Closing an energy window from both sides: 5 electrons in 6 orbitals of BO²⁺ at 1.60 Å

BO²⁺, with its nuclei 1.60 Å apart along z. We keep 5 electrons in 6 atom-centred combinations of ROHF/cc-pVDZ orbitals of the doublet, and freeze the other 6. They are 1 = s(B), 2 = p(O→B), 3 = px(O), 4 = py(O), 5 = px(B), 6 = py(B).

H = Σ h_pq E_pq + ½ Σ (pq|rs)(E_pq E_rs − δ_qr E_ps), where E_pq = a_p†a_q + b_p†b_q, and a and b annihilate up and down electrons. Our bounds are for this finite model, defined by these rounded integrals, with h_pq = h_qp, (pq|rs) = (qp|rs) = (rs|pq) and all others zero. All energies are in millihartree.
h11 = −2823, h22 = −3952, h33 = −3777, h44 = −3808, h55 = −2320, h66 = −2314, h12 = −218, h35 = −66, h46 = −61
(11|11) = 578, (11|22) = 411, (11|33) = 366, (11|44) = 367, (11|55) = 492, (11|66) = 490, (22|22) = 916, (22|33) = 782, (22|44) = 794, (22|55) = 312, (22|66) = 311, (33|33) = 844, (33|44) = 771, (33|55) = 292, (33|66) = 286, (44|44) = 870, (44|55) = 288, (44|66) = 291, (55|55) = 496, (55|66) = 443, (66|66) = 493
(12|12) = 15, (13|13) = 4, (14|14) = 3, (15|15) = 96, (16|16) = 95, (23|23) = 52, (24|24) = 53, (25|25) = 1, (26|26) = 1, (34|34) = 43, (35|35) = 3, (46|46) = 3, (56|56) = 26
(11|12) = 36, (11|35) = 9, (11|46) = 8, (22|12) = −27, (22|35) = −5, (22|46) = −6, (33|12) = −31, (33|35) = −10, (33|46) = −9, (44|12) = −32, (44|35) = −9, (44|46) = −12, (55|12) = 24, (55|35) = 3, (55|46) = 2, (66|12) = 24, (66|35) = 3, (66|46) = 3
(12|35) = 4, (12|46) = 4, (13|15) = 8, (13|23) = −1, (13|25) = 2, (14|16) = 8, (14|24) = −2, (14|26) = 1, (15|23) = 11, (15|25) = 4, (16|24) = 11, (16|26) = 4, (23|25) = 1, (24|26) = 1, (34|36) = −1, (34|45) = −1, (34|56) = 2, (35|46) = 2

We want a narrow window on the energy E of the lowest doublet. Is the lower bound or the trial state more at fault? The variational 2-RDM (two-electron reduced density matrix) lower bound, or bootstrap, is a semidefinite program. Its unknowns are the one- and two-body moments (expectation values), and it minimizes ⟨H⟩ under conditions that the true state meets. The moments that it finds, the minimizer, need not be those of any state. They can be taken real, and averaged over spin rotations and the changes of orbitals' signs that leave H unchanged. For an open shell, averaging over rotations makes the program smaller but the bound weaker. We start with the sum rules ⟨N⟩ = 5, ⟨E_pq N⟩ = 5⟨E_pq⟩ and ⟨S²⟩ = ¾, and with ⟨O†O⟩ ≥ 0 for every O that removes two electrons (the P condition), adds two (Q) or moves one (G). At each step we try further conditions, going on to larger ones, up to a limit, if none gains much. We shortlist them by their results, and from that list keep the cheapest that gains at least two thirds as much as the best. We then try some larger trial states, and take the smallest that would gain more than that condition did. As if full CI were out of reach, we allow at most 178 coefficients.

For orbital 1, say, α1 = a1†a1, β1 = b1†b1, α1′ = 1 − α1, n1 = E11, q1 = n1 − 1, S1 is its spin, and s1 and d1 project on single and double occupation. A configuration lists the number of electrons in each orbital. The upper bound comes from a cheap configuration-interaction (CI) trial state, here CI with a fixed number of electrons in each group of orbitals (2 in {1,2}, 2 in {3,5}, 1 in {4,6}), at −12566.968. Its main configurations, with their weights rounded down, are 112100 40.3%, 111110 17.4%, 202100 14.8%, 021110 10.6%, 022100 9.6%, 112001 2.6%. We pair the orbitals whose charges are most anticorrelated in the minimizer, and later add configurations in order of their gains in perturbation theory. Numbers are computed in floating point unless they are called proved. Proved bounds are rounded outwards. Unproved energies and gains can be off by 1 in their last digit, as we round them so that they add up. Working uses the printed numbers, an expectation value given without working uses the unrounded moments, and a 0 may be a small number rounded.

Step 1. P, Q and G give −12590.955, which leaves a gap of 23.987. We show a few of the moments, rounded, in units of 10⁻⁴. We mostly pick ones that differ a lot from the trial state's, or that a test below depends on.
moment | meaning | trial state | minimizer
q4 | excess electrons in py(O) | −514 | 2051
s3 | px(O) singly occupied | 3017 | 5701
s4 | py(O) singly occupied | 9486 | 7411
S1·S2 | spin correlation of s(B) and p(O→B) | −4459 | −4520
S1·S4 | spin correlation of s(B) and py(O) | −479 | −722
E64 | an electron from py(O) to py(B) | 2009 | 3602
E61² | a pair from s(B) to py(B) | 0 | −633
Against the trial state, the minimizer changes the terms of H that move no electrons by −23.52. Among the others, it saves most on moving an electron from py(O) to py(B) (−28.09).

Erdahl's T1 condition is ⟨O†O + OO†⟩ ≥ 0 for any sum O of products of three annihilators. The three-body terms cancel. T2 is like T1, but for products of a creator followed by two annihilators. The negative eigenvalues of the whole T1 matrix, over spin orbitals, add up to −3331 in those units, with most weight on products of the orbitals 122 (10%), 125 (9%), 126 (9%) and 335 (6%). Those of T2 add up to −11673, led by 1†12 (6%), 4†12 (5%), 3†12 (5%) and 2†12 (3%).

To find the numbered tests, we scan thousands of simple inequalities at the minimizer, and pick a few that it breaks, favouring short ones with a large estimated gain.

(1) X = α3 + β3 + α4 + β4 + β5 + β6 − 2 takes integer values, so X(X − 1) ≥ 0.
⟨½X(X − 1)⟩ = ⟨3 − 2 α3 − 2 β3 − 2 α4 − 2 β4 − 2 β5 − 2 β6 + α3β3 + α3α4 + β3α4 + α3β4 + β3β4 + α3β5 + β3β5 + α3β6 + β3β6 + α4β4 + α4β5 + β4β5 + α4β6 + β4β6 + β5β6⟩ = 30000 − 2(6952) − 2(6952) − 2(6025) − 2(6025) − 2(1158) − 2(808) + 4101 + 4088 + 3665 + 3665 + 4088 + 953 + 21 + 567 + 390 + 2320 + 794 + 485 + 603 + 17 + 7 = −76, which is impossible. The trial state gives 12.9. Mixing in 76/88.9 ≈ 85% of the trial state would repair it, so alone it can close at most that much of the gap.

(2) W = 8 S1·S2 + 3 S1·S4 vanishes unless s(B) has an unpaired electron. If only orbital 2 has one too, W ≥ −6, and if only 4 has, W ≥ −9/4. If both have, W is 11/4 in the quartet and −25/4 or ¾ in the doublets. So W ≥ −(25/4) s1.
⟨(25/4) s1 + 8 S1·S2 + 3 S1·S4⟩ = (25/4)(6026) + 8(−4520) + 3(−722) = −663.5, which is impossible. The trial state gives 820.

T2′ extends T2 by letting each of its two squares add its own single annihilators, on any of the same orbitals, to O. Braces limit O to some orbitals. Three sets in braces give the orbitals for each of O's three factors. Doublet or quartet limits O to that spin. We can ask that a few orbitals have a positive reduced density matrix, with only the electron numbers and spins that the other orbitals can complete. Its higher moments are new unknowns, shared with any other condition on those orbitals.
A condition's cost is its number of Lagrange multipliers: one for an equation or inequality, and r(r + 1)/2 for each spin block with r rows, which makes 2034 for P, Q and G. Its least eigenvalue is that of its matrix at the current minimizer, in the moments' units, with a row for each distinct product of operators. Its gain is the rise in the bound when we add it and solve again. A density matrix has a row for each allowed state. Higher moments are chosen to make the least eigenvalue as large as possible, even where kept conditions share them.
To search for good orbitals for a type of condition, we estimate the gains of many choices, solve with up to three of the most promising, and list the best. Other candidates may just take the orbitals of a numbered test. In all we solve with 13 conditions, and list 6.
condition | cost | least eigenvalue | gain
(1) alone | 1 | – | 0.490
T1 on {1,2,4} | 37 | −96 | 0.893
T2′ on {1,2} | 81 | −8.1 | 0.023
density matrix of {1,2,4} | 104 | −12 | 2.686
doublet T2 on {1,4}†{1,2}{1,2,6} | 136 | −134 | 1.240
T1 on {4,6}{1,2,4}{1,2,6} | 181 | −101 | 2.730
We keep the density matrix of {1,2,4}, and the gap falls to 21.301.

We can also lower the upper bound. The trial state has 34 coefficients, one for each spin-adapted configuration, and we try some with more.
trial state | coefficients | fall in energy
the same CI with 002102, 002120 and 220100 added | 37 | 3.813
the same CI with 002102, 002120, 220100, 001112, 110201, 020201, 002021 and 220001 added | 44 | 4.274
CI with at most one singly occupied orbital | 60 | −282.251
CISD (up to two electrons moved from 112100) | 132 | −1.549
We move to the same CI with 002102, 002120 and 220100 added, at −12570.781, and the gap falls to 17.488.

Step 2.
moment | meaning | trial state | minimizer
q3 | excess electrons in px(O) | 6968 | 3642
q4 | excess electrons in py(O) | −496 | 2241
s3 | px(O) singly occupied | 2899 | 5916
q1n6 | excess electrons in s(B) times electrons in py(B) | −190 | −649
E64 | an electron from py(O) to py(B) | 1972 | 3815

The negative eigenvalues of T1 add up to −2387, led by 125 (9%), 335 (8%), 122 (7%) and 346 (7%). Those of T2 add up to −7523, led by 3†12 (7%), 1†12 (5%), 2†12 (4%) and 2†33 (3%).

(3) X = α1 + α2 + α5 + α6 − 1 takes integer values, so X(X − 1) ≥ 0.
⟨½X(X − 1)⟩ = ⟨1 − α1 − α2 − α5 − α6 + α1α2 + α1α5 + α1α6 + α2α5 + α2α6 + α5α6⟩ = 10000 − 4774 − 5281 − 1138 − 866 + 83 + 442 + 332 + 638 + 489 + 6 = −69, which is impossible. The trial state gives 26.4. So alone it can close at most 69/95.4 ≈ 72% of the gap.

(4) X = q3 + n5, the electrons in px(O) and px(B) less 1, takes integer values, so X² ≥ X.
⟨X⟩ = ⟨q3 + n5⟩ = 3642 + 2277 = 5919
⟨X²⟩ = ⟨1 + n5 − s3 + 2 d5 + 2 q3n5⟩ = 10000 + 2277 − 5916 + 2(61) + 2(−366) = 5751
⟨½X(X − 1)⟩ = ½(5751) − ½(5919) = −84, which is impossible. The trial state gives 55. So alone it can close at most 84/139 ≈ 60% of the gap.

We solve with 16 conditions, and list 8.
condition | cost | least eigenvalue | gain
(4) alone | 1 | – | 0.145
(3) alone | 1 | – | 0.525
(4) for every choice of orbitals | 15 | – | 0.149
T2′ on {1,2} | 81 | 20 | 0.000
density matrix of {1,2,3} | 104 | −11 | 1.492
T1 on {4,6}{1,2,4}{1,2,6} | 181 | −76 | 1.427
T1 on {3,4,5,6} | 220 | −154 | 2.118
T1 on {3,5}{1,3,4}{1,5,6} | 396 | −119 | 2.086
We keep the density matrix of {1,2,3}, and the gap falls to 15.996.

trial state | coefficients | fall in energy
the same CI with 001112, 110201 and 020201 added | 42 | 0.388
the same CI with 001112, 110201, 020201, 220001, 002021, 002201, 020102 and 200201 added | 47 | 0.587
The condition gained more, so the trial state stays.

Step 3.
moment | meaning | trial state | minimizer
q4 | excess electrons in py(O) | −496 | 1750
s3 | px(O) singly occupied | 2899 | 5548
q3n5 | excess electrons in px(O) times electrons in px(B) | −67 | −291
S4·S6 | spin correlation of py(O) and py(B) | 0 | −882
E64 | an electron from py(O) to py(B) | 1972 | 3560
Against the trial state, the minimizer changes the terms of H that move no electrons by −19.33. Among the others, it saves most on moving an electron from py(O) to py(B) (−28.05).

The negative eigenvalues of T1 add up to −1887, led by 345 (9%), 346 (8%), 335 (8%) and 134 (8%). Those of T2 add up to −5140, led by 1†12 (4%), 5†35 (4%), 6†46 (3%) and 2†34 (3%).

(5) X = β1 + β2 + α3 + β3 + α5 + β5 − 2 takes integer values, so X(X − 1) ≥ 0.
⟨½X(X − 1)⟩ = ⟨3 − 2 β1 − 2 β2 − 2 α3 − 2 β3 − 2 α5 − 2 β5 + β1β2 + β1α3 + β1β3 + β1α5 + β1β5 + β2α3 + β2β3 + β2α5 + β2β5 + α3β3 + α3α5 + β3α5 + α3β5 + β3β5 + α5β5⟩ = 30000 − 2(4746) − 2(5311) − 2(7046) − 2(7046) − 2(1224) − 2(1224) + 106 + 3695 + 3354 + 306 + 482 + 3417 + 3701 + 940 + 682 + 4271 + 19 + 1059 + 1059 + 19 + 59 = −25, which is impossible. The trial state gives 41. So alone it can close at most 25/66 ≈ 38% of the gap.

(6) This tests the amplitude for moving an electron from px(O) to px(B) with the T1 operators u = a3b3a5, v = a1a2b3 and w = a3a5b5, writing (u,v) for ⟨u†v + vu†⟩.
(u,u) = ⟨α3β3α5 + α3′β3′α5′⟩ = ⟨1 − α3 − β3 − α5 + α3β3 + α3α5 + β3α5⟩ = 10000 − 7046 − 7046 − 1224 + 4271 + 19 + 1059 = 33
(v,v) = ⟨α1α2β3 + α1′α2′β3′⟩ = ⟨1 − α1 − α2 − β3 + α1α2 + α1β3 + α2β3⟩ = 10000 − 4746 − 5311 − 7046 + 106 + 3695 + 3417 = 115
(w,w) = ⟨α3α5β5 + α3′α5′β5′⟩ = ⟨1 − α3 − α5 − β5 + α3α5 + α3β5 + α5β5⟩ = 10000 − 7046 − 1224 − 1224 + 19 + 1059 + 59 = 1643
(u,v) = ⟨−a3†a5†a2a1⟩ = −45
(u,w) = ⟨b5†b3 − b5†b3α3 − b5†b3α5⟩ = 2493 − 2011 − 172 = 310
(v,w) = 0
For O = 6u + 2v − w, (O,O) = 36(33) + 4(115) + 1643 + 24(−45) − 12(310) − 4(0) = −1509, which is impossible. The trial state gives 654.

We solve with 13 conditions, and list 8.
condition | cost | least eigenvalue | gain
(5) alone | 1 | – | 0.030
(6) with any coefficients | 6 | −37 | 0.146
T1 on {1,3}{2,5}{3,5} | 88 | −50 | 0.294
density matrices of {1,2,5} and {1,2,6} | 208 | −1.2 | 0.207
T1 on {3,4,5,6} | 220 | −161 | 2.265
doublet T2 on {1,2}†{3,4,5}{3,4,5,6} | 465 | −115 | 2.321
T1 on {4,6}{2,4,5}{1,3,4,6} | 606 | −103 | 2.391
T2′ on {1,2,3} | 606 | 5.2 | 0.000
We keep T1 on {3,4,5,6}, and the gap falls to 13.731.

trial state | coefficients | fall in energy
the same CI with 001112, 110201 and 020201 added | 42 | 0.388
the same CI with 001112, 110201, 020201, 220001, 002021, 002201, 020102 and 200201 added | 47 | 0.587
The condition gained more, so the trial state stays.

Step 4.
moment | meaning | trial state | minimizer
q4 | excess electrons in py(O) | −496 | 1731
s3 | px(O) singly occupied | 2899 | 5293
s4 | py(O) singly occupied | 9504 | 7580
q3n5 | excess electrons in px(O) times electrons in px(B) | −67 | −323
E64 | an electron from py(O) to py(B) | 1972 | 3481

The negative eigenvalues of T1 add up to −1056, led by 144 (10%), 134 (8%), 125 (8%) and 122 (8%). Those of T2 add up to −3201, led by 1†12 (6%), 2†44 (3%), 2†12 (3%) and 5†35 (3%).

(7) This tests the amplitude for moving an electron from px(O) to px(B) with the T1 operators u = a3b3a5, v = a3a5b5 and w = a2b2a5.
(u,u) = ⟨α3β3α5 + α3′β3′α5′⟩ = ⟨1 − α3 − β3 − α5 + α3β3 + α3α5 + β3α5⟩ = 64
(v,v) = ⟨α3α5β5 + α3′α5′β5′⟩ = ⟨1 − α3 − α5 − β5 + α3α5 + α3β5 + α5β5⟩ = 1578
(w,w) = ⟨α2β2α5 + α2′β2′α5′⟩ = ⟨1 − α2 − β2 − α5 + α2β2 + α2α5 + β2α5⟩ = 2079
(u,v) = ⟨b5†b3 − b5†b3α3 − b5†b3α5⟩ = 312
(u,w) = ⟨a3†b3†b2a2⟩ = −231
(v,w) = ⟨−a3†b5†b2a2⟩ = −11
For O = 10u − 2v + w, (O,O) = 100(64) + 4(1578) + 2079 − 40(312) + 20(−231) − 4(−11) = −2265, which is impossible. The trial state gives 1727.

We solve with 12 conditions, and list 7.
condition | cost | least eigenvalue | gain
(7) with any coefficients | 6 | −21 | 0.096
(7) for every choice of orbitals | 120 | – | 0.096
doublet T2 on {1,2,3}†{3,5}{2,3,5} | 300 | −41 | 0.282
T1 on {1,2}{3,4,5,6}{3,4,5,6} | 606 | −88 | 2.126
T1 on {4,6}{2,4,5}{1,3,4,6} | 606 | −85 | 0.678
density matrix of {1,2,4,6} | 846 | −2.8 | 3.191
T1 on {1,2,3,4,6} | 875 | −96 | 1.755
We keep the density matrix of {1,2,4,6}, and the gap falls to 10.540.

trial state | coefficients | fall in energy
the same CI with 001112, 110201 and 020201 added | 42 | 0.388
the same CI with 001112, 110201, 020201, 220001, 002021, 002201, 020102 and 200201 added | 47 | 0.587
The condition gained more, so the trial state stays.

Step 5.
moment | meaning | trial state | minimizer
q4 | excess electrons in py(O) | −496 | 2077
s4 | py(O) singly occupied | 9504 | 7155
q2n5 | excess electrons in p(O→B) times electrons in px(B) | 937 | 752
S2·S5 | spin correlation of p(O→B) and px(B) | −271 | −378
E64 | an electron from py(O) to py(B) | 1972 | 3530
Against the trial state, the minimizer changes the terms of H that move no electrons by −12.57. Among the others, it saves most on moving an electron from py(O) to py(B) (−27.19).

The negative eigenvalues of T1 add up to −690, led by 125 (10%), 335 (9%), 122 (9%) and 134 (9%). Those of T2 add up to −1903, led by 1†12 (9%), 3†12 (6%), 2†33 (5%) and 2†12 (4%).

(8) This tests a diagonal element of T1 on s(B), p(O→B) and px(B), with u = a1a2a5.
(u,u) = ⟨α1α2α5 + α1′α2′α5′⟩ = ⟨1 − α1 − α2 − α5 + α1α2 + α1α5 + α2α5⟩ = 10000 − 4781 − 5262 − 1185 + 98 + 464 + 655 = −11, which is impossible. The trial state gives 26.2.

We solve with 10 conditions, and list 6.
condition | cost | least eigenvalue | gain
T1 on {1,2,5} | 37 | −11 | 0.028
T2′ on {1,2} | 81 | 28 | 0.000
density matrices of {1,2,5}, {1,3,4}, {1,3,5} and {1,3,6} | 416 | −2.5 | 0.771
T1 on {1,2}{3,4,5,6}{3,4,5,6} | 606 | −58 | 1.108
density matrix of {1,2,3,4} | 846 | −1.1 | 4.043
T1 on {1,2}{2,3,4,5}{2,3,4,5,6} | 1082 | −58 | 1.508
We keep the density matrix of {1,2,3,4}, and the gap falls to 6.497.

trial state | coefficients | fall in energy
the same CI with 001112, 110201 and 020201 added | 42 | 0.388
the same CI with 001112, 110201, 020201, 220001, 002021, 002201, 020102 and 200201 added | 47 | 0.587
The condition gained more, so the trial state stays.

Step 6.
moment | meaning | trial state | minimizer
q3 | excess electrons in px(O) | 6968 | 4121
q4 | excess electrons in py(O) | −496 | 1997
s4 | py(O) singly occupied | 9504 | 7211
E64 | an electron from py(O) to py(B) | 1972 | 3635
E51² | a pair from s(B) to px(B) | −315 | −477

The negative eigenvalues of T1 add up to −426, led by 133 (11%), 335 (8%), 134 (8%) and 235 (8%). Those of T2 add up to −1098, led by 5†35 (7%), 1†12 (6%), 5†45 (5%) and 3†25 (4%).

We solve with 13 conditions, and list 8.
condition | cost | least eigenvalue | gain
T1 on {1,2,3,5} | 220 | −38 | 0.347
density matrices of {1,2,5}, {1,3,5} and {1,3,6} | 312 | −0.74 | 0.291
T1 on {1,2}{2,3,4,5}{2,3,4,5,6} | 1082 | −52 | 0.699
T1 on {1,2,4,6}{1,2,4,6}{2,3,4,5,6} | 1514 | −35 | 0.752
doublet T2 on {1,2,3,5}†{1,2,5}{2,3,5} | 1596 | −24 | 0.254
all of T1 | 2695 | −52 | 1.442
T2′ on {2,3,4,5} | 2928 | −26 | 0.563
quartet T2 | 4095 | −20 | 0.490
We keep all of T1, and the gap falls to 5.055.

trial state | coefficients | fall in energy
the same CI with 001112, 110201 and 020201 added | 42 | 0.388
the same CI with 001112, 110201, 020201, 220001, 002021, 002201, 020102 and 200201 added | 47 | 0.587
The condition gained more, so the trial state stays.

We stop here, at our limit of six steps.

These six additions cost 4815. Leaving out each addition in turn would lose 0.000, 0.000, 0.000, 1.024, 2.778 and 1.442. So T1 on {3,4,5,6}, for one, could now be dropped. For comparison, with the last trial state, P, Q and G would leave 9.195 with all of T1 at a cost of 2695, or 3.262 with all of T2′ at a cost of 30201.

For the member of the multiplet with Sz = S, which S₊ annihilates, instead of the average over rotations, P, Q and G alone would cost 5772 and leave an energy gap of 11.010.

For the conditions that we kept, the Lagrange multipliers write H as a constant plus terms with nonnegative expectation values (a sum-of-squares certificate, too long to print). Rounding them and the trial state, checking in exact arithmetic and rounding the result outwards proves −12575.837 ≤ E ≤ −12570.781.
Evaluating the certificate in the trial state shows where the remaining gap is, rounded so as to add up: 0.657 in P, 0.224 in Q, 1.181 in G, 0.002 in the density matrix of {1,2,3}, 0.601 in the density matrix of {1,2,4,6}, 0.450 in the density matrix of {1,2,3,4} and 1.940 in all of T1. The other conditions have under 0.001 each. Full CI, which is affordable here, gives −12571.384, so 0.603 of the gap is the trial state's own error.